Second-order bounds on the local spin of B in triplet BC⁺

BC⁺ has a bond of 1.52 Å, with z pointing from B to C. Ĥ is the Coulomb Hamiltonian of 6 electrons (4 more are frozen) in 8 orbitals: 3σ² 4σ² 1π² of Hartree–Fock (ROHF) in cc-pVTZ, and the 4 virtual combinations closest to the STO-3G space. Its rounded integrals define a finite-basis problem, not the continuum one. Energies are in Eh, with totals counted from E(ROHF) = −61.916 Eh. The spin-averaged Fock levels are 3σ −1.190 (62% on C), 4σ −0.751 (52% on C), 1π −0.495 (72% on C), 5σ −0.341 (61% on B), 2π −0.101 (72% on B) and 6σ 0.362 (53% on B). Percentages are uncertified weights of orbitals on atoms and, below, of vectors in excitations i → a of the ROHF determinant (only the largest are listed).

ψ is the lowest of 384 ³A₂ states (in C₂v), and A is the local spin of B, S² of the electrons in its valence atomic orbitals. Operators are projected on these states. Atomic orbitals are the valence STO-3G functions, projected on the active orbitals and Löwdin-orthogonalized. Enclose ⟨A⟩ in ψ with a width quadratic in the error of the trial states φ: configuration interaction truncated by excitation rank. A sharp floor under the second level may be used. Bounds are rounded outwards. Widths are taken from the printed bounds; other table entries, intermediate steps and diagnostics use unrounded values.

As exceptions, shares of the width and ratios quoted in the text come from the printed numbers. The bound s on the sine of φ's angle to ψ is rounded up.

On the ³A₂ states, verified factorizations give A₋ = 0 ≤ A ≤ A₊ = 6. The second ³A₂ level (87% 4σ → 5σ), rounded down, is β = −0.052. A verified Cholesky factorization of Ĥ − β plus a rank-one term proves that only ψ lies below it (this step needs the whole matrix, and is not timed below). Let E and a be the means in φ, r = (Ĥ − E)φ, σ = ‖r‖ and f = (A − a)φ. By Temple and Eckart, the sine of φ's angle to ψ is at most s = σ/√(σ² + (β − E)²).

For x ⊥ φ, subtracting [Ĥ, |x⟩⟨φ| − |φ⟩⟨x|] from A leaves ⟨A⟩ unchanged since ψ is an eigenstate (the hypervirial theorem). In φ, the mean becomes a′ = a − 2⟨r, x⟩ and the spread ρ = ‖f − Kx‖, where K is Ĥ − E projected off φ. Splitting ψ along and across φ then puts ⟨A⟩ between a′ ∓ 2sρ + s²(A∓ − a′ ∓ 2σ‖x‖), and solving Kx ≈ f removes the term linear in s.

CISDTQ5 has E = −0.1459 and σ = 0.005465, so s = 0.005465/√(0.005465² + 0.0939²) ≈ 0.059. It has a = 1.2661, ‖f‖ = 1.098 and ⟨r, f⟩ = −5.02×10⁻⁵. On f, K has mean 0.65563 and root mean square 0.86339, so the best multiple is x = (0.65563/0.86339²) f = 0.880 f, with ρ = 1.098×√(1 − (0.65563/0.86339)²) ≈ 0.714. With x minimizing ρ among m vectors f, Kf, …:
m | ms | ρ | ‖x‖ | a′ | 2sρ | lower | upper
0 | – | 1.10 | 0 | 1.2661 | 0.128 | 1.13 | 1.41
1 | 0.5 | 0.714 | 0.966 | 1.2662 | 0.0830 | 1.17 | 1.37
2 | 1 | 0.487 | 1.89 | 1.2661 | 0.0566 | 1.20 | 1.34
4 | 2 | 0.226 | 3.04 | 1.2663 | 0.0263 | 1.235 | 1.309
8 | 3 | 0.102 | 3.76 | 1.2662 | 0.0118 | 1.249 | 1.295
16 | 4 | 0.00467 | 4.27 | 1.2662 | 0.000543 | 1.261 | 1.283
32 | 6 | 5.64×10⁻⁷ | 4.27 | 1.2662 | 6.55×10⁻⁸ | 1.261 | 1.283

At m = 16 the bounds are 1.2662 − 0.000543 − 0.00337×(1.266 + 0.047) and 1.2662 + 0.000543 + 0.00337×(4.734 + 0.047). The two terms in ρ are then 4.9% of the width, against 91% at m = 0. The last x is 40% 4σ → 5σ, 25% 1π → 2π and 15% 4σ 1π → 5σ 2π, and its largest contribution to a′ − a is 0.00018 (3σ² 4σ² 1π² → 5σ² 2π² 6σ²).

Diagonalization gives 1.266, from which these errors are counted. Trial states that give no bound, or are all but exact, are left out. Each row uses the first m within 15% of its best width (before clipping to A's range), and the last column divides its width by 0.316, the distance from ROHF's 0.950 to the uncertified true 1.266 (A₋ or A₊ marks a bound no better than that):
φ | dimension | σ | s | error of a | of the last a′ | width at m = 0 | m used | lower | upper | relative width
CISD | 85 | 0.154 | 0.888 | −0.029 | −0.0043 | 6.0 | 1 | A₋ | A₊ | 19
CISDT | 227 | 0.0968 | 0.739 | −0.038 | −0.00084 | 5.5 | 4 | A₋ | 4.6 | 15
CISDTQ | 349 | 0.0262 | 0.270 | 0.00018 | −5.9×10⁻⁵ | 1.8 | 16 | 1.15 | 1.63 | 1.5
CISDTQ5 | 383 | 0.00547 | 0.0581 | −0.00018 | −1.4×10⁻⁶ | 0.28 | 16 | 1.261 | 1.283 | 0.070

From CISDT to CISDTQ5, s falls 13-fold, the plain width 20-fold and the corrected one 210-fold. The ROHF value, 0.9499, is first excluded by CISDTQ, and CISDTQ5 proves that correlation in this space raises ⟨A⟩ by 0.311 to 0.334.

Changing B–C from 1.52 Å, with new orbitals, CISDTQ5 gives:
B–C | ROHF | range | s | m | ρ | a′ | lower | upper
1.30 Å | 1.33 | [0, 6] | 0.035 | 32 | 7.1×10⁻⁷ | 1.4188 | 1.4171 | 1.4242
1.80 Å | 0.47 | [0, 6] | 0.042 | 16 | 0.0047 | 0.923 | 0.921 | 0.933
2.10 Å | 0.21 | [0, 6] | 0.020 | 16 | 0.0028 | 0.4437 | 0.4433 | 0.4459
2.40 Å | 0.09 | [0, 6] | 0.0071 | 16 | 0.00083 | 0.14648 | 0.14646 | 0.14679

So ⟨A⟩ falls at each step from 1.30 Å to 2.40 Å.